Gap of a frustration-free condensate with 4 modes

N bosons with annihilators a, b, c, d have the Hamiltonian H/N, where H = B₁†B₁ + B₂†B₂ + B₃†B₃ + B₄†B₄ and
B₁ = ab − ac
B₂ = ad − b²
B₃ = bc − c²
B₄ = bd − cd
Bound the least nonzero level Δ as N → ∞.

All bounds are rounded outwards (lower ones down, upper ones up). The percentage width comes from the printed bounds.

H is a sum of positive terms hᵢⱼ, one for each pair of particles. On monomials in the creation operators it acts by differentiation, and is an integer matrix. It conserves n(b) + n(c) + 2n(d). Two particles: H = [[1,−1], [−1,1]] on ab,ac; H = [[1,−2], [−1,2]] on ad,b²; H = [[1,−2], [−1,2]] on bc,c²; H = [[1,−1], [−1,1]] on bd,cd; and H = 0 on any other pair. So a pair term has norm 3.

Upper bounds. A condensate φ on which every B vanishes has zero energy. Move one boson to an eigenvector of the weighted sum of ∇B∇Bᵀ/|φ|². That state is an eigenstate of H/N up to an error of order 1/√N, so each nonzero eigenvalue x is at least Δ. A search for condensates with low x gave these examples. By amplitudes a:b:c:d,
1:0:0:0 has [[0,0,0,0], [0,1,−1,0], [0,−1,1,0], [0,0,0,1]], x²(x − 1)(x − 2) = 0, so Δ ≤ 1.
0:0:0:1 has [[1,0,0,0], [0,1,−1,0], [0,−1,1,0], [0,0,0,0]], x²(x − 1)(x − 2) = 0, so Δ ≤ 1.
1:1:1:1 has [[1,−2,0,1], [−2,7,−3,−2], [0,−3,3,0], [1,−2,0,1]]/4, x²(2x² − 6x + 3) = 0, so Δ ≤ (3 − √3)/2 ≤ 0.6340.
1:2:2:4 has [[16,−16,0,4], [−16,37,−21,−4], [0,−21,21,0], [4,−4,0,1]]/25, x²(25x² − 75x + 42) = 0, so Δ ≤ (15 − √57)/10 ≤ 0.7451.

Lower bounds. H² sums products of pair terms that coincide (≥ 0), share one particle (T) or are disjoint (R ≥ 0). If T + tR ≥ κH for n particles and some fixed t, averaging over the n-subsets of N particles gives T + tR(n − 3)/(N − 3) ≥ κH(N − 2)/(n − 2). For large N the left side is at most H², so Δ ≥ κ/(n − 2). For n = 3, κ is the least generalized eigenvalue away from the zero mode. On the classes of connected states on which H acts, leaving out repeated spectra:
a²b,a²c: H = [[2,−2], [−2,2]], T = [[4,−4], [−4,4]], κ = 2
a²d,ab²,abc,ac²: H = [[2,−2,0,0], [−2,4,−1,0], [0,−2,3,−4], [0,0,−2,4]], T = [[2,−6,2,0], [−6,12,−5,4], [4,−10,12,−18], [0,4,−9,14]], 2κ³ − 11κ² + 4κ + 25 = 0, κ = −1.223
abd,acd,b³,b²c,bc²,c³: H = [[3,−2,−6,0,0,0], [−2,3,0,−2,0,0], [−1,0,6,0,0,0], [0,−1,0,4,−2,0], [0,0,0,−2,4,−6], [0,0,0,0,−2,6]], T = [[12,−8,−36,4,0,0], [−8,8,12,−8,4,0], [−6,2,24,0,0,0], [2,−4,0,10,−10,12], [0,2,0,−10,20,−42], [0,0,0,4,−14,30]], κ⁵ − 12κ⁴ + 37κ³ + 22κ² − 188κ + 128 = 0, κ = −2.104
That proves nothing.
For n = 4, t = 1, κ is the least generalized eigenvalue away from the zero mode. On the classes of connected states on which H acts, leaving out repeated spectra:
a³b,a³c: H = [[3,−3], [−3,3]], T + R = [[12,−12], [−12,12]], κ = 4
a³d,a²b²,a²bc,a²c²: H = [[3,−2,0,0], [−3,6,−2,0], [0,−4,5,−6], [0,0,−3,6]], T + R = [[6,−12,4,0], [−18,36,−18,12], [12,−36,40,−52], [0,12,−26,40]], 3κ³ − 38κ² + 102κ + 36 = 0, κ = −0.3150
a²bd,a²cd,ab³,ab²c,abc²,ac³: H = [[5,−3,−6,0,0,0], [−3,5,0,−2,0,0], [−2,0,9,−1,0,0], [0,−2,−3,7,−4,0], [0,0,0,−4,7,−9], [0,0,0,0,−3,9]], T + R = [[34,−24,−66,12,0,0], [−24,26,24,−18,8,0], [−22,8,72,−14,4,0], [12,−18,−42,54,−46,36], [0,8,12,−46,74,−120], [0,0,0,12,−40,84]], 42κ⁵ − 1229κ⁴ + 12333κ³ − 47398κ² + 39118κ + 85240 = 0, κ = −0.9114
the 9 states connected to a²d²: 8κ⁸ − 413κ⁷ + 8470κ⁶ − 87333κ⁵ + 464476κ⁴ − 1087040κ³ + 81736κ² + 2854528κ − 1019712 = 0, κ = −1.356
That proves nothing.

Lower bounds on Δ as n grows. Knabe's version uses only the n-particle gap ε and the pair term's norm, and the other columns are κ/(n − 2):
n | largest matrix | gap ε of H ≥ | Knabe (ε − 3)/(n − 2) | t = 0 | t = 1 | t = 100 | seconds
3 | 6 | 0.7958 | none | fails (≈ −2.1) | fails (≈ −2.1) | fails (≈ −2.1) | 0.02
4 | 9 | 1.498 | none | fails (≈ −1.1) | fails (≈ −0.68) | 1/3 | 0.04
5 | 12 | 2.18 | none | fails (≈ −0.61) | fails (≈ −0.20) | 0.511 | 0.05
7 | 20 | 3.501 | 0.1002 | fails (≈ −0.20) | 0.157 | 0.611 | 0.09
10 | 36 | 5.433 | 0.304 | 0.0585 | 0.343 | 0.616 | 0.2
15 | 72 | 8.624 | 0.432 | 0.239 | 0.457 | 0.622 | 0.3
25 | 182 | 14.97 | 0.520 | 0.374 | 0.535 | 0.6267 | 2

So 0.6267 ≤ Δ ≤ 0.6340, a width of 1.2% of the upper bound. A worst state (uncertified) at n = 25, t = 100 has mean composition 24:25:27:24%, against 25:25:25:25% for the best condensate above.